Is there a bond in the 13qδ state of BH⁵⁺?

An electron in ℝ³ has H = −½Δ − 5/r_A − 1/r_B in atomic units, with A and B fixed R apart. In ξ = (r_A+r_B)/R and η = (r_B−r_A)/R, the level that becomes 13q in the united atom, 13qδ, has axial angular momentum m = 2, no node in ξ and 10 nodes in η. With its energy E(R), does W = E + 5/R have a well, or dip under its limit at infinite R?

Bounds are rounded outwards (lower ones down, upper ones up), with the well's depth rounded down.

The levels 3dδ, 4fδ, … differ only in η nodes and never cross. At large R the first 10 go to A's n = 3 to 12, so 13qδ ends at −25/338 on A, with n = 13 and parabolic numbers n₁ = 0, n₂ = 10. There W ≈ −0.07396 + 4/R − 39/R² − 1460/R³ (uncertified), which repels at long range through the charges 1 and 4 of the fragments.

With E = −2p²/R², 2r_Ar_B(H−E) is the sum of X = −∂(ξ²−1)∂ + 4/(ξ²−1) + p²(ξ²−1) − 6Rξ on ξ > 1 and Y = −∂(1−η²)∂ + 4/(1−η²) + p²(1−η²) − 4Rη on |η| < 1. X's lowest eigenvalue α and Y's eleventh β grow with p and cancel at the level, so 13qδ lies above a trial energy exactly when α + β > 0 there. On Laguerre and Legendre series, X and Y are diagonal plus a sum of squares. Dropping the squares beyond a cut gives exact floors under α and β, and zeroing the coefficients beyond it gives ceilings.
An uncertified scan of the curve suggests three distances, and their energies the trial value W = −0.0555343, where p² = 2.5R + 0.02776715R²:
R = 115, p² ≈ 654.72: α ≥ −578.7 and β ≥ 579.4, so α + β ≥ 0.7.
R = 120, p² ≈ 699.85: α ≤ −603.7512 and β ≤ 603.7507, so α + β ≤ −0.0005.
R = 125, p² ≈ 746.36: α ≥ −628.8410 and β ≥ 628.8416, so α + β ≥ 0.0006.
So W is under −0.0555343 at 120 but above it at 115 and 125, and has a minimum between. Shorter cuts at N Laguerre and L Legendre terms show how many that takes:
N | L | W(115) ≥ | W(120) ≤ | W(125) ≥ | well? | time
2 | 26 | −0.11054377 | −0.04721556 | −0.13743407 | undecided | 20 ms
2 | 29 | −0.06520682 | −0.05277588 | −0.07706274 | undecided | 20 ms
3 | 32 | −0.05567457 | −0.05553118 | −0.05564208 | undecided | 20 ms
3 | 35 | −0.05551601 | −0.05553118 | −0.05564208 | undecided | 20 ms
4 | 38 | −0.05538464 | −0.05553450 | −0.05553502 | undecided | 20 ms
5 | 41 | −0.05538275 | −0.05553456 | −0.05553400 | yes | 30 ms

Closer triples narrow it. W(116) is at least 0.00015 under W(115) and 3.0×10⁻⁷ under W(117). W(115.8) is at least 1.4×10⁻⁵ under W(115.6) and 6.6×10⁻⁸ under W(116). W(115.68) is at least 2.4×10⁻⁷ under W(115.66) and 6.6×10⁻⁹ under W(115.7). So a minimum lies within 0.02 of 115.68, where W ≤ −0.05553567.

Here are more enclosures along 13qδ. The kinetic energy T, and W's slope, which the virial theorem gives as −(W+T)/R from unrounded values, are uncertified.
R | E | W + 25/338 | T | slope
69 | [−0.1153, −0.1152] | [0.0311, 0.0313] | 0.0613 | −0.00027
93 | [−0.10327, −0.10326] | [0.02445, 0.02447] | 0.0775 | −0.00030
116 | [−0.0986391, −0.0986390] | [0.0184288, 0.0184290] | 0.0555 | 3.3×10⁻⁷
128 | [−0.0945964, −0.0945963] | [0.0184305, 0.0184307] | 0.0555 | 1×10⁻⁹
140 | [−0.0912491, −0.0912490] | [0.0184296, 0.0184298] | 0.0556 | −1.2×10⁻⁷
190 | [−0.0818583, −0.0818582] | [0.0184219, 0.0184221] | 0.0556 | −1.4×10⁻⁷

The product RE falls as R grows, so a floor under E at one R also bounds W a little way inwards. But that gives away about T times the relative length of each step, and 1500 steps didn't prove a floor within the well's depth of its bottom.

So W reaches −0.05553567 or less; no floor between the points is proved here. Leaving the well outwards costs at least 1.77×10⁻⁶ hartree, as W(128) ≥ −0.0555339.